Barta and Temple with polynomials for a linear potential in a ball

(a) A particle in the unit ball, with ψ = 0 on the boundary, has H = −∇² + V with V = −20r (ħ²/2m = 1). E₀ is its lowest energy with angular momentum ℓ = 2. Enclose E₀.
(b) As in (a), with V = −30r.

Bounds are rounded outwards (lower ones down, upper ones up), the second level without V is rounded down, and energy variances are rounded up. Gaps and percentages come from the rounded numbers as printed.

(a) Writing ψ = r²Yf(r), with Y a spherical harmonic, makes f a radial function in 7 dimensions, with ∇²f = f″ + 6f′/r and weight r⁶.

If f > 0 inside, Barta's inequality gives E₀ ≥ inf U, where U = Hf/f.

For f = (1 − r)(1 − 2r/3) = 1 − 5r/3 + 2r²/3, Hf = 10/r − 28/3 − 20r + 100r²/3 − 40r³/3, and
  r(1 − r)(3 − 2r)(U − 50/3) = 30 − 78r + 70r²/3 + 200r³/3 − 40r⁴ = (r − 3/4)²[(1 − r)(100/3 + 40r) + 71/6] + (32/3)(r − 21/32)² ≥ 0
so E₀ ≥ 50/3 > 16.666.

For f = (1 − r)(1 + 3r/8 − 7r²/8) = 1 − 5r/8 − 5r²/4 + 7r³/8, Hf = 15/(4r) + 35/2 − 41r + 25r²/2 + 25r³ − 35r⁴/2, and
  r(1 − r)(8 + 3r − 7r²)(U − 73/4) = 30 − 6r − 947r²/4 + 565r³/2 + 289r⁴/4 − 140r⁵ = (r − 2/3)²[(1 − r)(249/4 + 3053r/12 + 140r²) + 3407/924] + (36481/8316)(r − 76/191)² ≥ 0
so E₀ ≥ 73/4 = 18.25.

Without V the second level of this sector is j² > 82, with j the second zero of the Bessel function of order 5/2. As
  V + 20 = 20 − 20r = 20(1 − r) ≥ 0
H's second level is E₁ ≥ 82 − 20 = 62 = ρ. If E₁ ≥ ρ, then (H − E₀)(H − ρ) ≥ 0, so a state of mean energy η < ρ and variance σ² gives Temple's bounds η − σ²/(ρ − η) ≤ E₀ ≤ η.

For f = 1 − r/2 − 3r²/2 + r³, (H − 20)f = 3/r + 1 − 34r + 40r² + 10r³ − 20r⁴. Averaging over the normalized measure, ⟨rⁿ⟩ = 7/(n + 7). Then
  ‖f‖² = ⟨1 − r − 11r²/4 + 7r³/2 + 5r⁴/4 − 3r⁵ + r⁶⟩ = 1 − 7/8 − 77/36 + 49/20 + 35/44 − 7/4 + 7/13 = 1031/51480
  (f, (H − 20)f) = ⟨3/r − 1/2 − 39r + 117r²/2 + 42r³ − 119r⁴ + 35r⁵ + 40r⁶ − 20r⁷⟩ = 7/2 − 1/2 − 273/8 + 91/2 + 147/5 − 833/11 + 245/12 + 280/13 − 10 = 49/17160
  ‖(H − 20)f‖² = ⟨9/r² + 6/r − 203 + 172r + 1296r² − 2820r³ + 880r⁴ + 2160r⁵ − 1500r⁶ − 400r⁷ + 400r⁸⟩ = 63/5 + 7 − 203 + 301/2 + 1008 − 1974 + 560 + 1260 − 10500/13 − 200 + 560/3 = 29/390
so η = 20 + (49/17160)/(1031/51480) = 20767/1031 and σ² = (29/390)/(1031/51480) − (147/1031)² < 3.7. Thus E₀ ≥ 20767/1031 − 3.7/(62 − 20767/1031) > 20.054.

So 20.054 ≤ E₀ ≤ 20.143, a gap of 0.27% of the kinetic energy (33.4). Numerically (uncertified) E₀ ≈ 20.1155. On the same scale the lower bounds 16.666, 18.250 and 20.054 miss it by 10%, 5.6% and 0.18%, and the upper by 0.082%.

(b) For f = (1 − r)(1 − r/2) = 1 − 3r/2 + r²/2, Hf = 9/r − 7 − 30r + 45r² − 15r³, and
  r(2 − r)(1 − r)(U − 9) = 18 − 32r − 33r² + 81r³ − 30r⁴ = (r − 7/10)²[r(39 − 30r) + 13679/400] + (841/400)(r − 223/290)² ≥ 0
so E₀ ≥ 9.

For f = (1 − r)(1 + r − 7r²/5) = 1 − 12r²/5 + 7r³/5, Hf = 168/5 − 318r/5 + 72r³ − 42r⁴, and
  (5 + 5r − 7r²)(U − 97/8) = 859/8 − 1685r/8 − 521r²/8 + 210r³ = (r − 7/10)²(691/40 + 210r) + (1058/5)(r − 629/920)² ≥ 0
so E₀ ≥ 97/8 > 12.12.

As
  V + 30 = 30 − 30r = 30(1 − r) ≥ 0
H's second level is E₁ ≥ 82 − 30 = 52 = ρ.

For f = 1 − 5r/3 + 2r²/3, (H − 14)f = 10/r − 70/3 − 20r/3 + 122r²/3 − 20r³. Averaging over the normalized measure, ⟨rⁿ⟩ = 7/(n + 7). Then
  ‖f‖² = ⟨1 − 10r/3 + 37r²/9 − 20r³/9 + 4r⁴/9⟩ = 1 − 35/12 + 259/81 − 14/9 + 28/99 = 29/3564
  (f, (H − 14)f) = ⟨10/r − 40 + 350r/9 + 326r²/9 − 830r³/9 + 544r⁴/9 − 40r⁵/3⟩ = 35/3 − 40 + 1225/36 + 2282/81 − 581/9 + 3808/99 − 70/9 = −5/3564
  ‖(H − 14)f‖² = ⟨100/r² − 1400/(3r) + 3700/9 + 10120r/9 − 6760r²/3 + 3520r³/9 + 17284r⁴/9 − 4880r⁵/3 + 400r⁶⟩ = 140 − 4900/9 + 3700/9 + 8855/9 − 47320/27 + 2464/9 + 120988/99 − 8540/9 + 2800/13 = 1303/3861
so η = 14 + (−5/3564)/(29/3564) = 401/29 and σ² = (1303/3861)/(29/3564) − (5/29)² < 41.5. Thus E₀ ≥ 401/29 − 41.5/(52 − 401/29) > 12.74.

So 12.74 ≤ E₀ ≤ 13.83, a gap of 3.3% of the kinetic energy (33.5). Numerically (uncertified) E₀ ≈ 13.455. On the same scale the lower bounds 9.00, 12.12 and 12.74 miss it by 13%, 4.0% and 2.1%, and the upper by 1.1%.